Local-energy lower bounds in the Pᵉ sector of (π⁻, μ⁻, ⁷Li)

Particle 1 is a pion of mass 1.321, 2 is a muon of mass 1, and 3 is a ⁷Li nucleus of mass 61.84, idealized as nonrelativistic point charges in continuous space. With ħ, e and the muon's mass set to 1,
H = p₁²/2.642 + p₂²/2 + p₃²/123.68 − 3/r₁ − 3/r₂ + 1/r₁₂,
where r₁ and r₂ are measured from particle 3 and p₃ = −p₁ − p₂.
The Pᵉ sector has L = 1 and even parity. It has no s orbitals, so its continuum starts at E∞ = −1.45504298…, the 2p energy of (π⁻, ⁷Li), whose reduced mass is about 1.293. Bound the bottom E₁ of its spectrum from below without knowing any higher level, with gaps relative to the binding energy B = E∞ − E₁.

Bounds and the final range are rounded outwards (lower ends down, upper ends up). Gaps come from the printed numbers.

Barta's inequality. Every function of the sector with L_z = 1 is A times a function of r₁, r₂, r₁₂, with wⱼ = xⱼ + iyⱼ and A = w₁z₂ − z₁w₂. Take φ = N exp(−S) with N = A, which needn't be normalizable. Writing ψ = φf gives ⟨H⟩ = ∫ |φ|² Σᵢ|∇ᵢf|²/(2mᵢ) + ⟨Hφ/φ⟩, so E₁ is at least the infimum of the local energy Hφ/φ = V + Σᵢ(ΔᵢS − |∇ᵢS|² + 2∇ᵢS·∇ᵢN/N)/(2mᵢ), as the kinetic energy annihilates N. The poles of the potential V cancel if S's slope in each distance is exactly that pair's reduced mass times its attraction, divided by 1 plus the order of N's zero where that pair meets, here 1.2933715 × 3/2, (1546/1571) × 3/2 and −(1321/2321) × 1/2. That gives S₀ ≈ 1.94006r₁ + 1.47613r₂ − 0.284576r₁₂ and, with θᵢ the angle at particle i,
Hφ/φ ≈ −2.6333 + 0.4179 cos θ₁ + 0.4201 cos θ₂ − 0.0463 cos θ₃.
This is least on a straight line, since a stationary triangle would need all three cosines' coefficients to share a strict sign. With particle 1, 2 or 3 in the middle it is −2.6774, −2.6818 or −1.7490, so E₁ ≥ −2.682. Dropping the repulsion and p₃² gives −2.612, which is better. From above, 140 Hylleraas terms give E₁ ≤ −2.05950, which sets the scale B ≈ 0.6045.

Cubic corrections. Take S = S₀ + P/(ℓ² + r₁² + r₂²) with ℓ = 3, where the cubic P leaves those slopes unchanged wherever two particles meet. Hφ/φ is concave in P, so the best P solves a convex problem. Its terms were dropped one at a time, always the one least missed on a sample of triangles. The table admits them in the reverse order, and gives the best bound so far:
term added | E₁ ≥ | gap/B
r₁₂² | −2.682 | 1.0
r₁³ | −2.679 | 1.0
r₂³ | −2.392 | 0.55
r₂(r₁² − r₁₂²) | −2.329 | 0.45
r₁(r₂² − r₁₂²) | −2.294 | 0.39
r₁₂³ | −2.287 | 0.38
[r₁r₂(r₁ + r₂ − r₁₂) + r₁₂(r₁² + r₂²)/2] | −2.194 | 0.22
r₁² | −2.19 | 0.22
r₂² | −2.175 | 0.19
r₁₂(r₁² − r₂²) | −2.175 | 0.19
With all the terms, ℓ = 0.5 gives −2.203, ℓ = 1 gives −2.187, ℓ = 6 gives −2.2 and ℓ = 10 gives −2.246.

Certificates. Clearing denominators turns Hφ/φ − E into a polynomial of degree 11, and its Bernstein coefficients are checked to be nonnegative on boxes of size and shape that cover all triangles, however large. With P's coefficients rounded, which can cost a little,
P = 0.71r₁₂² − 0.59r₁³ − 0.46r₂³ proves E₁ ≥ −2.393;
P = 0.54r₁₂² − 0.25r₁³ − 0.2r₂³ − 0.052r₁(r₂² − r₁₂²) − 0.07r₂(r₁² − r₁₂²) proves E₁ ≥ −2.296;
P = 0.154r₁² + 0.508r₁₂² − 0.506r₁³ − 0.474r₂³ − 0.198r₁₂³ − 0.257r₁(r₂² − r₁₂²) − 0.281r₂(r₁² − r₁₂²) + 0.371[r₁r₂(r₁ + r₂ − r₁₂) + r₁₂(r₁² + r₂²)/2] proves E₁ ≥ −2.19. On a few triangles, the local energy of S₀ compares as follows with that for the last P, whose three parts use the unrounded slopes:
r₁, r₂, r₁₂ | Hφ/φ for S₀ | S's three slopes | V | terms linear in S | quadratic term | Hφ/φ
1, 2, 1 | −2.68 | 1.93, 1.20, −0.124 | −3.50 | 3.75 | −2.25 | −2.00
1, 2, 2 | −2.17 | 1.93, 1.23, −0.0619 | −4.00 | 4.03 | −2.13 | −2.10
1, 2, 3 | −1.75 | 1.96, 1.29, −0.0845 | −4.17 | 4.15 | −2.07 | −2.09
2, 1, 1 | −2.68 | 1.67, 1.45, −0.128 | −3.50 | 3.76 | −2.22 | −1.96
2, 3, 4 | −1.97 | 1.87, 1.19, −0.0300 | −2.25 | 2.09 | −1.99 | −2.15
3, 4, 5 | −2.05 | 1.80, 1.16, −0.00912 | −1.55 | 1.40 | −1.92 | −2.07
5, 2, 4 | −2.41 | 1.44, 1.52, 0.00504 | −1.85 | 1.95 | −1.99 | −1.89
6, 8, 10 | −2.05 | 1.81, 1.15, −0.0341 | −0.78 | 0.68 | −1.87 | −1.97

What holds the cubic bound down at ℓ = 3. The dual optimum (uncertified) is a distribution over the triangles where Hφ/φ is least. Each row merges nearby triangles and shows the heaviest:
weight | r₁, r₂, r₁₂
66% | 1.61, 2.13, 3.03
16% | 0.49, 1.32, 0.83 (flat)
7% | 1.25, 0.31, 0.94 (flat)
6% | infinitely large, as 1.00 : 0.15 : 0.85 (flat)
5% | infinitely large, as ≈ 0 : 1.00 : 1.00 (flat)
< 1% | all others

Higher degrees. Take S = S₀ + P/(ℓ² + r₁² + r₂²)ⁿ, with P of degree 2n + 1 and ℓ from a coarse scan:
n | coefficients | ℓ | E₁ ≥ | gap/B | seconds
1 | 10 | 3 | −2.175 | 0.19 | 2
2 | 40 | 2 | −2.0738 | 0.024 | 7
3 | 98 | 2 | −2.06163 | 0.0035 | 50
So −2.06163 ≤ E₁ ≤ −2.05950. The binding energy lies between 0.60445 and 0.60659.